A sum of squares for spinless fermions on a graph of seven sites and nine bonds

The c are fermion operators, and n = c†c. There are N particles. Enclose the lowest eigenvalue E₀ of
  (a) H = −2n₁n₂ + 4n₁n₃ + 4n₂n₄ + 4n₂n₅ + 4n₃n₆ + 4n₃n₇ + 4n₄n₅ − 2n₄n₆ − 2n₅n₇ + (2c†₁c₂ + c†₁c₃ − 2c†₂c₄ − 2c†₂c₅ + c†₃c₆ + c†₃c₇ − 2c†₄c₅ + 2c†₄c₆ + 2c†₅c₇ + h.c.); N = 4
  (b) H = 3n₁n₂ + 3n₁n₃ + 3n₂n₄ + 3n₂n₅ + 3n₃n₆ + 3n₃n₇ + 3n₄n₅ + 3n₄n₆ + 3n₅n₇ − (c†₁c₂ + c†₁c₃ + c†₂c₄ + c†₂c₅ + c†₃c₆ + c†₃c₇ + c†₄c₅ + c†₄c₆ + c†₅c₇ + h.c.); N = 2

Bounds are rounded outwards (lower ones down, upper ones up). Unless stated otherwise, percentages come from the rounded numbers as printed.

(a) The aim is to write the energy as a constant plus squares A†A, whose means cannot be negative. H is unchanged by complex conjugation and the site permutations (1 6 7)(2 4 5) and (1 6)(2 4). Average the ground state over the group that these generate, and write ≃ between operators that then have equal means. Then H ≃ 12c†₁c₂ + 6c†₁c₃ − 12c†₂c₄ − 6n₁n₂ + 12n₁n₃ + 12n₂n₄. Take
  A₁ = 10n₃ + 3c†₃c₆ − 5n₃n₆
    A₁†A₁ = 100n₃ + 9n₆ − 84n₃n₆ + (30c†₃c₆ + h.c.) ≃ 9n₁ + 100n₃ + 60c†₁c₃ − 84n₁n₃
  A₂ = 9 − 4n₂ − 4n₄ − 7n₅ − 6c†₂c₅ − 6c†₄c₅ + 6n₂n₄
    A₂†A₂ = 81 − 56n₂ − 56n₄ − 5n₅ + 80n₂n₄ + 20n₂n₅ + 20n₄n₅ − 84n₂n₄n₅ − (30c†₂c₅ + 30c†₄c₅ + 12n₂c†₄c₅ + 12n₄c†₂c₅ + 36n₅c†₂c₄ + h.c.) ≃ 81 − 117n₂ − 120c†₂c₄ + 120n₂n₄ − 120n₂c†₄c₅ − 84n₂n₄n₅
  A₃ = 6n₃ − 3n₄ + 3n₆ + 10c†₆c₄ + 3n₃n₆
    A₃†A₃ = 36n₃ + 109n₄ + 9n₆ − 36n₃n₄ + 99n₃n₆ − 118n₄n₆ − 18n₃n₄n₆ + (30c†₄c₆ + 90n₃c†₄c₆ + h.c.) ≃ 9n₁ + 109n₂ + 36n₃ + 60c†₁c₂ − 118n₁n₂ + 99n₁n₃ − 36n₂n₃ + 180n₃c†₁c₂ − 18n₁n₂n₃
  A₄ = 10c†₁c†₃ − 3c†₂c†₃ (a Q condition, as squares of pairs c†c† are called)
    A₄†A₄ = 109 − 100n₁ − 9n₂ − 109n₃ + 100n₁n₃ + 9n₂n₃ + (30c†₁c₂ − 30n₃c†₁c₂ + h.c.) ≃ 109 − 100n₁ − 9n₂ − 109n₃ + 60c†₁c₂ + 100n₁n₃ + 9n₂n₃ − 60n₃c†₁c₂
  A₅ = c†₂c†₄ + c†₂c†₅ (a Q condition)
    A₅†A₅ = 2 − 2n₂ − n₄ − n₅ + n₂n₄ + n₂n₅ − (c†₄c₅ − n₂c†₄c₅ + h.c.) ≃ 2 − 4n₂ − 2c†₂c₄ + 2n₂n₄ + 2n₂c†₄c₅
  (Σn − 4) ≃ −4 + 3n₁ + 3n₂ + n₃, whose mean is 0
Let W = 2A₁†A₁ + A₂†A₂ + A₃†A₃ + 3A₄†A₄ + 60A₅†A₅ + 91(Σn − 4), and compare it with the energy term by term:
operator | coefficient in W | in 20H
c†₁c₂ | 60 + 3·60 = 240 | 240
c†₁c₃ | 2·60 = 120 | 120
c†₂c₄ | −120 + 60·(−2) = −240 | −240
n₁n₂ | −118 | −120
n₁n₃ | 2·(−84) + 99 + 3·100 = 231 | 240
n₂n₄ | 120 + 60·2 = 240 | 240
n₃ | 2·100 + 36 + 3·(−109) + 91 = 0 | 0
n₁ | 2·9 + 9 + 3·(−100) + 91·3 = 0 | 0
n₂ | −117 + 109 + 3·(−9) + 60·(−4) + 91·3 = −2 | 0
n₂c†₄c₅ | −120 + 60·2 = 0 | 0
n₂n₄n₅ | −84 | 0
n₂n₃ | −36 + 3·9 = −9 | 0
n₃c†₁c₂ | 180 + 3·(−60) = 0 | 0
n₁n₂n₃ | −18 | 0
1 | 81 + 3·109 + 60·2 + 91·(−4) = 164 | 0
So 20H ≃ W − 164 + 2n₂ − 2n₁n₂ + 9n₁n₃ + 9n₂n₃ + 18n₁n₂n₃ + 84n₂n₄n₅. As ⟨W⟩ ≥ 0 and products of n's have means in [0, 1] and the other terms in [−½, ½], E₀ ≥ (−164 − 2)/20 = −83/10 = −8.3.

For an upper bound, take the product (unnormalized; a ket lists its sites' occupations, and its own creation operators stand in the order of those sites):
  |111001⟩ − |110110⟩ − 4|110011⟩ − |101110⟩ − |101101⟩ − 4|101011⟩ − 4|100111⟩ + |011011⟩ + |010111⟩ on sites 1, 2, 4, 5, 6 and 7, with ⟨c†₁c₂⟩ = ⟨c†₄c₆⟩ = ⟨c†₅c₇⟩ = −4/27, ⟨c†₂c₄⟩ = ⟨c†₂c₅⟩ = ⟨c†₄c₅⟩ = 17/54, ⟨n₁n₂⟩ = ⟨n₄n₆⟩ = ⟨n₅n₇⟩ = 1/3, ⟨n₁⟩ = ⟨n₆⟩ = ⟨n₇⟩ = 26/27, ⟨n₂n₄⟩ = ⟨n₂n₅⟩ = ⟨n₄n₅⟩ = 1/27
  |0⟩ on site 3
The blocks are created one after another. Between two of them, hopping has mean 0, and densities are independent. This gives 12·(−4/27) − 12·(17/54) = −50/9 from the hopping and −6·(1/3) + 12·(1/27) = −14/9 from the interaction. So ⟨H⟩ = −64/9 ≤ −7.1111.

Hence −8.3 ≤ E₀ ≤ −7.1111, a gap of 21% of the energy that the trial state gains by hopping (5.556). Numerically (uncertified) E₀ ≈ −7.5548, so the lower bound has 63% of the slack. Of the unrounded lower bound's slack in the ground state, in shares rounded to add up, the squares in turn hold 48%, 15%, 16%, under 1%, under 1%, and the leftover terms 20%.

(b) Average as before. Then H ≃ −6c†₁c₂ − 6c†₁c₃ − 6c†₂c₄ + 9n₁n₂ + 9n₁n₃ + 9n₂n₄. Take
  A₁ = c₁ + 4c₃ − 4c₄ + 6c₅ − 2c₆ − 6c₇
    A₁†A₁ = n₁ + 16n₃ + 16n₄ + 36n₅ + 4n₆ + 36n₇ + (4c†₁c₃ − 4c†₁c₄ + 6c†₁c₅ − 2c†₁c₆ − 6c†₁c₇ − 16c†₃c₄ + 24c†₃c₅ − 8c†₃c₆ − 24c†₃c₇ − 24c†₄c₅ + 8c†₄c₆ + 24c†₄c₇ − 12c†₅c₆ − 36c†₅c₇ + 12c†₆c₇ + h.c.) ≃ 41n₁ + 52n₂ + 16n₃ − 56c†₁c₂ − 56c†₁c₃ + 28c†₁c₄ + 8c†₁c₆ + 16c†₂c₃ − 48c†₂c₄
  A₂ = 2c†₁ + 4c†₂ + 3c†₃ + 4c†₄ + 4c†₅ + 3c†₆ + 2c†₇
    A₂†A₂ = 74 − 4n₁ − 16n₂ − 9n₃ − 16n₄ − 16n₅ − 9n₆ − 4n₇ − (8c†₁c₂ + 6c†₁c₃ + 8c†₁c₄ + 8c†₁c₅ + 6c†₁c₆ + 4c†₁c₇ + 12c†₂c₃ + 16c†₂c₄ + 16c†₂c₅ + 12c†₂c₆ + 8c†₂c₇ + 12c†₃c₄ + 12c†₃c₅ + 9c†₃c₆ + 6c†₃c₇ + 16c†₄c₅ + 12c†₄c₆ + 8c†₄c₇ + 12c†₅c₆ + 8c†₅c₇ + 6c†₆c₇ + h.c.) ≃ 74 − 17n₁ − 48n₂ − 9n₃ − 56c†₁c₂ − 42c†₁c₃ − 112c†₁c₄ − 32c†₁c₆ − 72c†₂c₃ − 96c†₂c₄
  (Σn − 2) ≃ −2 + 3n₁ + 3n₂ + n₃, whose mean is 0
Let W = 4A₁†A₁ + A₂†A₂ − 53(Σn − 2):
operator | in W | in 48H
c†₁c₂ | 4·(−56) − 56 = −280 | −288
c†₁c₃ | 4·(−56) − 42 = −266 | −288
c†₂c₄ | 4·(−48) − 96 = −288 | −288
n₁n₂ | 0 | 432
n₁n₃ | 0 | 432
n₂n₄ | 0 | 432
n₁ | 4·41 − 17 − 53·3 = −12 | 0
c†₁c₄ | 4·28 − 112 = 0 | 0
c†₁c₆ | 4·8 − 32 = 0 | 0
n₃ | 4·16 − 9 − 53 = 2 | 0
c†₂c₃ | 4·16 − 72 = −8 | 0
n₂ | 4·52 − 48 − 53·3 = 1 | 0
1 | 74 − 53·(−2) = 180 | 0
So 48H ≃ W − 180 + 12n₁ − n₂ − 2n₃ − 8c†₁c₂ − 22c†₁c₃ + 8c†₂c₃ + 432n₁n₂ + 432n₁n₃ + 432n₂n₄. Thus E₀ ≥ (−180 − 1 − 2 − 4 − 11 − 4)/48 = −101/24 ≥ −4.2084.

For an upper bound, take the product:
  |1000⟩ + 2|0100⟩ + |0010⟩ + |0001⟩ on sites 1, 3, 6 and 7, with ⟨c†₁c₃⟩ = ⟨c†₃c₆⟩ = ⟨c†₃c₇⟩ = 2/7, ⟨n₁⟩ = ⟨n₆⟩ = ⟨n₇⟩ = 1/7, ⟨n₁n₃⟩ = ⟨n₃n₆⟩ = ⟨n₃n₇⟩ = 0
  |100⟩ + |010⟩ + |001⟩ on sites 2, 4 and 5, with ⟨c†₂c₄⟩ = ⟨c†₂c₅⟩ = ⟨c†₄c₅⟩ = ⟨n₂⟩ = ⟨n₄⟩ = ⟨n₅⟩ = 1/3, ⟨n₂n₄⟩ = ⟨n₂n₅⟩ = ⟨n₄n₅⟩ = 0
This gives −6·(2/7) − 6·(1/3) = −26/7 from the hopping and 3·(1/7)·(1/3) + 6·(1/3)·(1/7) = 3/7 from the interaction. So ⟨H⟩ = −23/7 ≤ −3.2857.

Hence −4.2084 ≤ E₀ ≤ −3.2857, a gap of 25% of the energy that the trial state gains by hopping (3.714). Numerically E₀ ≈ −3.5133, so the lower bound has 75% of the slack. The squares hold 15%, 7%, and the leftover terms 78%.